Bottom of the lowest band, from local energies, in a one-dimensional lattice with a centre of inversion

A particle in the infinite continuum has H = −∇² + V, where

V = −2 C₁ + C₂
C₁ = cos x
C₂ = cos 3x

Here x is the position times the lattice's wave number b, and energies are in units of ħ²b²/2m. Bound the least energy E₀, which is measured from V's mean.

Bounds are rounded outwards (lower ones down, upper ones up). Percentages come from the printed numbers.

Term by term V ≥ −(2×1 + 1×1) = −3, and subdividing the cell proves V ≥ v = −2.16. To improve on E₀ ≥ −2.16, write H = (∇ + ∇S)†·(∇ + ∇S) + ε, with S real and periodic. Here ε = V + ∇²S − |∇S|² is the local energy of exp(−S). The first term is nonnegative and annihilates exp(−S), so min ε ≤ E₀ ≤ max ε (Barta).

Build S from C₁ and C₂. Each symmetrized wave C below has −∇²C = tC, so its coefficient in ∇Cᵢ·∇Cⱼ is that in CᵢCⱼ times (tᵢ + tⱼ − t)/2.

wave | t | size at most
C₁ | 1 | 1
C₂ | 9 | 1
C₃ = cos 2x | 4 | 1
C₄ = cos 4x | 16 | 1
C₅ = cos 6x | 36 | 1

C₁² = 1/2 + (1/2) C₃, so |∇C₁|² = 1/2 − (1/2) C₃
C₁C₂ = (1/2) C₃ + (1/2) C₄, so ∇C₁·∇C₂ = (3/2) C₃ − (3/2) C₄
C₂² = 1/2 + (1/2) C₅, so |∇C₂|² = 9/2 − (9/2) C₅

For S = s₁C₁ + s₂C₂, ε has mean −0.5 s₁² − 4.5 s₂², and its terms include C₁ times −2 − s₁ and C₂ times 1 − 9 s₂.

The coefficients −2 and 1/9 would make ∇²S cancel V. Tuned for a term-by-term estimate, S = −0.17 C₁ + 0.11 C₂ gives
ε = −0.0689 − 1.83 C₁ + 0.01 C₂ + 0.07055 C₃ − 0.0561 C₄ + 0.05445 C₅.
The waves add up to at most 2.022 in size, so E₀ ≥ −2.10.

Tuned for the true minimum, S = −0.66 C₁ + 0.093 C₂ gives
ε = −0.2567205 − 1.34 C₁ + 0.163 C₂ + 0.40194 C₃ − 0.18414 C₄ + 0.0389205 C₅.
At x = 0, ε ≈ −1.18, and subdivision proves −1.18 ≤ ε ≤ 1.2 everywhere.

Since min ε is concave in S, it can be maximized numerically, and then proved by subdivision. The listed waves join S in order of their terms' sizes in the last ε above. The shortfall is measured from the upper end of −1.0509428 ≤ E₀ ≤ −1.0509427, which Ritz's method and a Schur complement give in 57 fully symmetric functions (the ground state is positive, so it has that symmetry).

waves in S | rounded coefficients of C₁, C₂ | E₀ ≥ | relative shortfall | time
C₁ and C₂ | −0.66, 0.092 | −1.18 | 12% | 8 ms
+ C₃, C₄ | −1.3, 0.03 | −1.073 | 2.1% | 22 ms
+ C₅ | −1.3, 0.03 | −1.0555 | 0.43% | 19 ms
+ 5 more from the previous row's ε | −1.3, 0.03 | −1.050958 | 0.0015% | 37 ms

Second-order perturbation theory gives −2²×(1/2)/1 − 1²×(1/2)/9 ≈ −2.056, which is provably too low, by about 96% of |E₀|.

Scale V by λ, and compare the first row's bound and relative shortfall with those of the Schur complement on the 4 functions of least t, which lowers λV among the rest to a floor proved afresh for each λ. Barta's bounds use the unrounded coefficients.

λ | E₀ at most | floor of λV | rounded coefficients in S | Barta | Schur
0.25 | −0.1158670 | −0.538 | −0.32, 0.027 | −0.182 (57%) | −0.1158709 (0.0034%)
1 | −1.0509427 | −2.16 | −0.66, 0.092 | −1.18 (12%) | −1.05190 (0.091%)
4 | −5.71 | −8.61 | −1.2, 0.29 | −5.97 (4.6%) | −5.83 (2.1%)
16 | −26.89 | −34.5 | −2.1, 0.74 | −27.90 (3.8%) | −33.5 (25%)

Barta's bound is the higher only at λ = 16.